Li²⁺ in a spherical cavity with a metal wall: local-energy bounds

In atomic units, H = −½∇² − 3/r + 1 − 1.5/(9 − r²) acts in the 3D continuum region r < 3, with ψ = 0 at r = 3. The last two terms are the potentials of the charge that the nucleus and the electron induce on the grounded wall. Bound E, the lowest level with ℓ = 1, from both sides. Levels are counted within that sector.

Bounds are rounded outwards (lower ones down, upper ones up). Gaps come from the printed numbers.

Put r = 3x and write the radial function as r f(x). On 0 < x < 1,
  Hf = [−(x − x³)f″ − (4 − 4x²)f′ − (18 − 15x − 18x² + 18x³)f]/(18x − 18x³).
The boundary condition is f(1) = 0. If f > 0 inside, E lies between the extremes of the local energy e = Hf/f (Barta). For e to stay finite, f needs f′(0) = −(9/2)f(0) (the cusp) and f″(1) = −(5/2)f′(1).

For f = a₀ + a₁x + a₂x² + a₃x³ that means 9a₀ + 2a₁ = 0, a₀ + a₁ + a₂ + a₃ = 0 and 5a₁ + 14a₂ + 27a₃ = 0, so f = 26 − 117x + 144x² − 53x³ = (1 − x)(26 − 91x + 53x²). It has a zero between 0 and 1/2, since f(1/2) = −25/8, and gives no bound.

Degree 6 allows:
  f = (1 − x)(52 − 182x + 318x² − 313x³ + 165x⁴ − 36x⁵) = 52 − 234x + 500x² − 631x³ + 478x⁴ − 201x⁵ + 36x⁶,
  f′ = −234 + 1000x − 1893x² + 1912x³ − 1005x⁴ + 216x⁵,
  f″ = 1000 − 3786x + 5736x² − 4020x³ + 1080x⁴,
  (18x − 18x³)·Hf = −8x − 1152x² + 5326x³ − 8175x⁴ + 1870x⁵ + 8259x⁶ − 9738x⁷ + 4266x⁸ − 648x⁹,
  e = (−8 − 1168x + 2998x² − 1011x³ − 3150x⁴ + 2970x⁵ − 648x⁶)/(936 − 2340x + 2448x² + 90x³ − 2664x⁴ + 2322x⁵ − 648x⁶).
Expand both polynomials in x^j(1 − x)^(6 − j):
j | numerator | denominator | ratio
0 | −8 | 936 | −0.009
1 | −1216 | 3276 | −0.371
2 | −2962 | 4788 | −0.619
3 | −859 | 5202 | −0.165
4 | 5 | 2934 | 0.002
5 | −259 | 972 | −0.266
6 | −17 | 144 | −0.118
The denominators are positive, so f has no other zero and e is a weighted mean of the ratios. Rows 2 and 4 prove −0.619 ≤ E ≤ 0.002. Subdivision sharpens that to −0.324 ≤ E ≤ −0.008, with e least near x = 0.38.

Degree 8 does better:
  f = (1 − x)(56 − 196x + 366x² − 454x³ + 395x⁴ − 232x⁵ + 82x⁶ − 13x⁷) = 56 − 252x + 562x² − 820x³ + 849x⁴ − 627x⁵ + 314x⁶ − 95x⁷ + 13x⁸,
  f′ = −252 + 1124x − 2460x² + 3396x³ − 3135x⁴ + 1884x⁵ − 665x⁶ + 104x⁷,
  f″ = 1124 − 4920x + 10188x² − 12540x³ + 9420x⁴ − 3990x⁵ + 728x⁶,
  (18x − 18x³)·Hf = −244x + 864x² − 506x³ − 2610x⁴ + 5961x⁵ − 3445x⁶ − 4336x⁷ + 8629x⁸ − 6023x⁹ + 1944x¹⁰ − 234x¹¹,
  e = (−244 + 376x + 490x² − 2006x³ + 1459x⁴ + 1479x⁵ − 2837x⁶ + 1476x⁷ − 234x⁸)/(1008 − 2520x + 3060x² − 1584x³ − 1062x⁴ + 2934x⁵ − 2700x⁶ + 1242x⁷ − 234x⁸).
Expand both polynomials in x^j(1 − x)^(8 − j):
j | numerator | denominator | ratio
0 | −244 | 1008 | −0.2421
1 | −1576 | 5544 | −0.2843
2 | −3710 | 13644 | −0.2719
3 | −4834 | 20304 | −0.2381
4 | −5141 | 19278 | −0.2667
5 | −3449 | 12294 | −0.2805
6 | −1292 | 5094 | −0.2536
7 | −335 | 1260 | −0.2659
8 | −41 | 144 | −0.2847
Rows 8 and 3, rounded outwards, prove −0.2848 ≤ E ≤ −0.2380.

The next level in the sector is Δ ≈ 1.76 higher. Polynomials fitted to flatten e about a numerical solution's energy, checked exactly, give:
degree | lower | upper | gap/Δ | seconds
5 | −0.57 | 0.20 | 0.44 | 0.007
7 | −0.280 | −0.247 | 0.019 | 0.009
9 | −0.26436 | −0.26382 | 3.1e-4 | 0.02
11 | −0.2640952 | −0.2640924 | 1.6e-6 | 0.02
14 | −0.264093855 | −0.264093824 | 1.8e-8 | 0.02

At E ≈ −0.2641 the eigenfunction's series begins 1 − 4.5x + 10.1x² − 15.0x³ + 16.7x⁴ − 14.6x⁵, and f/56 begins 1 − 4.5x + 10.0x² − 14.6x³ + 15.2x⁴ − 11.2x⁵. The printed f of degree 8 has ⟨r⟩ ≈ 1.416, against 1.417 for the eigenfunction (both uncertified). Its bounds are 0.027 Δ apart, while its mean energy is only 3.5e-7 Δ above E (from unrounded values).

Local-energy bounds on the lowest level at four values of ℓ:
ℓ | lower | upper
0 | −3.6736 | −3.6735
1 | −0.2641 | −0.2640
2 | 0.8153 | 0.8154
3 | 1.7969 | 1.7970
So E lies above the lowest level of ℓ = 0, and below every level of ℓ = 2 and 3.